The magnetization curve of the spin-3/2 XX bond-alternating chain

Each cell n ∈ ℤ has spins aₙ and bₙ of length 3/2 (ħ = 1), and

H = H₀ − h Sᶻ_total, with H₀ = Σₙ [aˣₙbˣₙ + aʸₙbʸₙ + 0.5 (bˣₙaˣₙ₊₁ + bʸₙaʸₙ₊₁)].

Bound M, the ground state's Sᶻ per cell, for h ≥ 0.

Bounds on energies, M and h are rounded outwards (lower ones down, upper ones up). Widths come from the printed bounds.

Let e(h) be the ground-state energy per cell. At h = 1.4, the translates of

K = aˣ₂bˣ₂ + aʸ₂bʸ₂ + 0.25 (bˣ₁aˣ₂ + bʸ₁aʸ₂) + 0.25 (bˣ₂aˣ₃ + bʸ₂aʸ₃) − 1.25 aᶻ₂ − 0.15 aᶻ₃ − 0.25 bᶻ₁ − 1.15 bᶻ₂

add up to H. The lowest sectors of K begin at −4.831 for total Sᶻ = 2 (31 states), −4.9142 for 3 (20), −4.891 for 4 (10) and −4.703 for 5 (4). So e(1.4) ≥ −4.915.

Below, L ≤ e comes in the same way from clusters of up to six spins, with optimized weights. These are separate certificates, which are not printed, and L(1.4) = −4.86 improves on the bound from K. A matrix-product state with ⟨H₀⟩ ≤ ε and magnetization m (both rounded safely) gives e ≤ U = ε − hm, rounded up. Reversing all spins shows that M ≥ 0 for h > 0. A ground state at h is a trial state at h′, so (h′ − h)M ≤ U(h) − L(h′), and the best h′ on each side gives the last column. A cluster certificate proves M = 3 for h > 2.251.

h | ε | m | U | L | proved M
0 | −3.6558 | 0 | −3.6558 | −3.708 | within ±0.35
0.2 | −3.6325 | 0.2326 | −3.679 | −3.727 | 0 to 0.58
0.4 | −3.5622 | 0.4668 | −3.7489 | −3.794 | 0.10 to 0.83
0.6 | −3.4437 | 0.7038 | −3.8659 | −3.916 | 0.35 to 1.05
0.8 | −3.2752 | 0.9444 | −4.0307 | −4.078 | 0.59 to 1.27
1 | −3.0548 | 1.1892 | −4.244 | −4.284 | 0.83 to 1.52
1.2 | −2.7803 | 1.4387 | −4.5067 | −4.548 | 1.11 to 1.77
1.4 | −2.4493 | 1.6932 | −4.8197 | −4.86 | 1.35 to 2.00
1.6 | −2.0587 | 1.9535 | −5.1843 | −5.219 | 1.62 to 2.21
1.8 | −1.6035 | 2.2212 | −5.6016 | −5.626 | 1.91 to 2.46
2 | −1.0678 | 2.503 | −6.0738 | −6.092 | 2.23 to 2.72
2.2 | −0.3797 | 2.8298 | −6.6052 | −6.617 | 2.56 to 2.98
2.4 | 0 | 3 | −7.2 | −7.2 | 3

The trial magnetization rises at every step of this grid until it saturates.

At h = 1.2, the rows 1 and 1.4 give (−4.284 + 4.5067)/0.2 ≤ M ≤ (−4.5067 + 4.86)/0.2. That interval depends on the cluster (a run of sites in the order a₁, b₁, a₂, …) as follows. The row b₁…a₃ beats the −4.915 of K on the same cluster, because K has simple weights in place of the optimal ones.

best of up to three clusters of each length, by the sum of both L | L(1) | L(1.4) | M(1.2) | width, as a part of saturation | time
a₁b₁a₂ | −4.425 | −4.982 | 0.40 to 2.38 | 66% | 0.08 s
b₁…a₃ | −4.339 | −4.901 | 0.83 to 1.98 | 38% | 0.2 s
a₁…a₃ | −4.302 | −4.872 | 1.02 to 1.83 | 27% | 0.7 s
first table (up to 6 spins) | −4.284 | −4.86 | 1.11 to 1.77 | 22% | 2 s

The rounded table can't prove an exactly flat plateau, but it limits how wide one can be. A state of magnetization M has ⟨H₀⟩ ≥ L + hM for every row of the first table. To be a ground state it must lie at or below every trial energy, which is possible only between the fields listed here for chosen values of M.

M | ⟨H₀⟩ ≥ | lowest h | highest h
0 | −3.708 | 0 | (−3.5622 + 3.708)/0.4668 ≤ 0.32
1 | −3.278 | (−3.278 + 3.4437)/(1 − 0.7038) ≥ 0.55 | (−2.7803 + 3.278)/(1.4387 − 1) ≤ 1.14
2 | −2.019 | (−2.019 + 2.4493)/(2 − 1.6932) ≥ 1.40 | (−1.6035 + 2.019)/(2.2212 − 2) ≤ 1.88